The one-dimensional soft-Coulomb model of H₃⁺

Two electrons on a continuous line repel by w(r) = 1/√(r² + 2.25), in atomic units. Fixed nuclei of charges 1, 1 and 1 at x = −2.5, 0 and 2.5 attract each with v(x) = −1/√((x + 2.5)² + 2.25) − 1/√(x² + 2.25) − 1/√((x − 2.5)² + 2.25). E is the lowest singlet, and E′ the lowest triplet. Nuclear repulsion is not included.

Bounds, including those on v and orbital energies, are rounded outwards (lower ones down, upper ones up). Gaps come from the printed numbers.

Cutting the line at ±11 with Neumann conditions can only lower E, and v ≥ −0.280 outside. With one or two electrons out there, their repulsion dropped and the rest bounded as below, the energy is at least −1.220 − 0.280 = −1.500 or −2 × 0.280 = −0.560. So a lower bound for |x| < 11 holds on the whole line, up to −1.500.

At the nuclei, v(0) = −1/√8.5 − 2/3 − 1/√8.5 = −1.353 and v(2.5) = −1/√27.25 − 1/√8.5 − 2/3 = −1.201. Inside the cuts, orbitals 1 to 4 have energies of at least −1.220, −0.990, −0.755, −0.539. Dropping w gives E ≥ −2 × 1.220 = −2.440.

A preliminary trial state gives E ≤ −2.01. Bazley's inequality w ≥ P[P(w + c)⁻¹P]⁻¹P − c holds for any projection P and shift c > 0. If P keeps the orbital products with energy under the cutoff −2.01 + c, all others stay at or above −2.01, and a finite matrix gives the bound. For the orbitals (1,1) alone, ⟨w⟩ ≈ 0.473 would become 1/1.566 − 0.2 ≈ 0.439 at c = 0.2. The cutoff −1.81 keeps (1,1), (1,2), (1,3) and (2,2), where 1/(w + 0.2) ≈ [[1.566, 0, −0.251, −0.254], [0, 1.559, 0, 0], [−0.251, 0, 1.921, 0.355], [−0.254, 0, 0.355, 1.915]]. From unrounded entries and orbital energies, H becomes [[−1.976, 0, 0.073, 0.074], [0, −1.767, 0, 0], [0.073, 0, −1.626, −0.092], [0.074, 0, −0.092, −1.630]], which gives −2.013. The final trial state's main configurations in the first eight orbitals have these uncertified weights.
orbitals | energy | in that matrix's lowest state | in the final trial state
(1,1) | −2 × 1.220 = −2.440 | 0.8880 | 0.8805
(2,2) | −2 × 0.990 = −1.980 | 0.0572 | 0.0605
(1,3) | −1.220 − 0.755 = −1.975 | 0.0548 | 0.0580
(2,4) | −0.990 − 0.539 = −1.529 | left out | 0.0004
(3,3) | −2 × 0.755 = −1.510 | left out | 0.0003
all others | – | under 0.0005 | 0.0003

Rayleigh–Ritz with walls at ±11 gives upper bounds, and gaps are relative to w's effect, 0.428.
c | cutoff | Neumann states | lower | upper | gap | time
0.2 | −1.81 | 4 | −2.0129 | −2.0110 | 0.44% | 40 ms
0.7 | −1.31 | 14 | −2.01217 | −2.01175 | 0.098% | 40 ms
1.5 | −0.51 | 43 | −2.012056 | −2.011990 | 0.015% | 40 ms
3 | 0.99 | 106 | −2.0120374 | −2.0120280 | 0.0022% | 50 ms
So −2.0120374 ≤ E ≤ −2.0120280. Removing one electron leaves H₃²⁺ in [−1.21919, −1.21918], costing 0.7928380 to 0.7928574.

The same method encloses the other state.
state | bound without w (inside the cuts) | main orbitals and weight | lower | upper | minus E
lowest triplet | −2.210 | (1,2), 96% | −1.924140 | −1.924128 | [0.0878880, 0.0879094]

Moving the three nuclei gives:
spacings | nuclear repulsion | that plus E | E′ − E
1.5, 1.5 | 2w(1.5) + w(3) = 1.2410 | [−1.09443, −1.09442] | [0.21939, 0.21941]
2, 2 | 2w(2) + w(4) = 1.0341 | [−1.13038, −1.13037] | [0.14297, 0.14300]
2.5, 2.5 | 2w(2.5) + w(5) = 0.877559598 | [−1.1344779, −1.1344684] | [0.0878880, 0.0879094]
3, 3 | 2w(3) + w(6) = 0.7580 | [−1.12326, −1.12325] | [0.05187, 0.05189]
4, 4 | 2w(4) + w(8) = 0.5910 | [−1.08471, −1.08470] | [0.01683, 0.01685]
So along this path the total has a local minimum between (2, 2) and (3, 3).